How much charge puts AlH¹³⁺'s 1sσ level at −78.125?

An electron in ℝ³ has H = −½Δ − λ(13/r_A + 1/r_B) in atomic units, with A and B fixed 0.4 apart. 1sσ is the lowest level with axial angular momentum 0. We enclose the coupling λ at which its energy is −78.125.

Bounds are rounded outwards (lower ones down, upper ones up), and the denominator ⟨P·WP⟩ is rounded down. Gaps come from the printed bounds.

Put ξ = (r_A+r_B)/0.4, η = (r_B−r_A)/0.4 and ψ = e^(−2.5ξ)P(ξ,η). Times 2r_Ar_B, the equation becomes LP = λWP, with W = 5.6ξ + 4.8η ≥ 0.8 and
LP = −(ξ²−1)(P_ξξ − 5P_ξ) − 2ξ(P_ξ − 2.5P) − (1−η²)(P_ηη − 6.25P) + 2ηP_η.
L is symmetric for the weight e^(−5ξ), under which ξ and η are independent, with ⟨ξ⟩ = 6/5, ⟨ξ²⟩ = 37/25, ⟨η²⟩ = 1/3, ⟨η⁴⟩ = 1/5, ⟨η⁶⟩ = 1/7, ⟨η⁸⟩ = 1/9, ⟨η¹⁰⟩ = 1/11 and ⟨η¹²⟩ = 1/13.

λ is the lowest eigenvalue of this problem, and Temple's bound needs a floor ρ under the second. The values of 1/λ are the eigenvalues of the attraction relative to −½Δ + 78.125. For one charge Z they are (2/25)Z times 1 (once), 1/2, 1/3, …, from hydrogen's levels at m = 0. By Weyl's inequality, the sum's second is at most A's second plus B's first. So 1/λ₂ ≤ (26/25)(1/2) + (2/25)(1), and ρ = 5/3 will do. Adding the two top ones already gives λ ≥ 25/28.

L acts as
L(1) = 6.25 + 5ξ − 6.25η²,
L(η) = 8.25η + 5ξη − 6.25η³,
L(η²) = −2 + 12.25η² + 5ξη² − 6.25η⁴,
L(η³) = −6η + 18.25η³ + 5ξη³ − 6.25η⁵,
L(η⁴) = −12η² + 26.25η⁴ + 5ξη⁴ − 6.25η⁶,
so P = 1 + 3η + 4η² + 3η³ + η⁴ has LP = −1.75 + 5ξ + 6.75η + 15ξη + 30.75η² + 20ξη² + 36η³ + 15ξη³ + 1.25η⁴ + 5ξη⁴ − 18.75η⁵ − 6.25η⁶ and WP = 5.6ξ + 4.8η + 16.8ξη + 14.4η² + 22.4ξη² + 19.2η³ + 16.8ξη³ + 14.4η⁴ + 5.6ξη⁴ + 4.8η⁵.
Then ⟨P·LP⟩/⟨P·WP⟩ ≈ 163.655/172.422, the mean, is between 0.9491 and 0.9492, so λ ≤ 0.9492. The residual f = LP − 0.95WP is
−1.75 − 0.32ξ + 2.19η − 0.96ξη + 17.07η² − 1.28ξη² + 17.76η³ − 0.96ξη³ − 12.43η⁴ − 0.32ξη⁴ − 23.31η⁵ − 6.25η⁶.
Averaged over η, f² is about 8.246 − 3.938ξ + 1.680ξ², and its exact coefficients give ⟨f²⟩ ≤ 6.01. The variance is at most ⟨f²/W⟩/⟨P·WP⟩, and W ≥ 0.8 puts that under 6.01/(0.8×172.422) ≤ 0.0436. Temple's bound, mean − variance/(ρ − mean), is λ ≥ 0.9491 − 0.0436/(5/3 − 0.9492) ≥ 0.888, still short of 25/28.

Goerisch's device recovers what W ≥ 0.8 wastes: for any polynomial w, ⟨f²/W⟩ ≤ 2⟨fw⟩ − ⟨Ww²⟩ + ⟨(f−Ww)²⟩/0.8. From 7.52 at w = 0, the best w of degrees (0,1) in ξ and η gives 7.13 (λ ≥ 0.8914), (1,2) gives 6.01 (λ ≥ 0.9005), (1,4) gives 0.865 (λ ≥ 0.9421), (2,6) gives 0.691 (λ ≥ 0.9435) and (4,8) gives 0.689 (λ ≥ 0.9435).

At w = 0, dropping any term but the 1 from 1 + 3η + 4η² + 3η³ + η⁴ leaves only λ ≤ 1.07 without 3η, only λ ≤ 1.12 without 4η², only λ ≤ 1.01 without 3η³ and [0.771, 0.956] without η⁴.

Lehmann's method maximizes Temple's bound over all P of given degrees in ξ and η, still with ρ = 5/3. The small w has the same degrees as P, and the large w, which the gap refers to, one more in ξ and two more in η. Each row raises whichever degree turns out to help more.
degrees | λ ≥ (small w) | λ ≥ (large w) | λ ≤ | gap/λ | time
(0,0) | none | none | 1.513 | – | 1 ms
(0,1) | none | 0.810 | 1.089 | 29% | 2 ms
(0,2) | 0.833 | 0.922 | 0.975 | 5.6% | 2 ms
(0,3) | 0.9253 | 0.9406 | 0.9505 | 1.0% | 4 ms
(0,4) | 0.9424 | 0.9455 | 0.9472 | 0.18% | 6 ms
(0,5) | 0.94585 | 0.94668 | 0.94689 | 0.022% | 8 ms
(0,6) | 0.946250 | 0.946804 | 0.946870 | 0.0070% | 10 ms
(1,6) | 0.9468058 | 0.9468308 | 0.9468404 | 0.0010% | 30 ms
(1,7) | 0.9468246 | 0.9468378 | 0.9468397 | 0.00020% | 40 ms

By scaling, charges 13 and 1 at the distance 0.4λ have the energy (−78.125)/λ². By the virial theorem, distance times energy falls as they part, so AlH¹³⁺ at 0.4 has 1sσ below (−78.125)/0.94684 ≤ −82.51.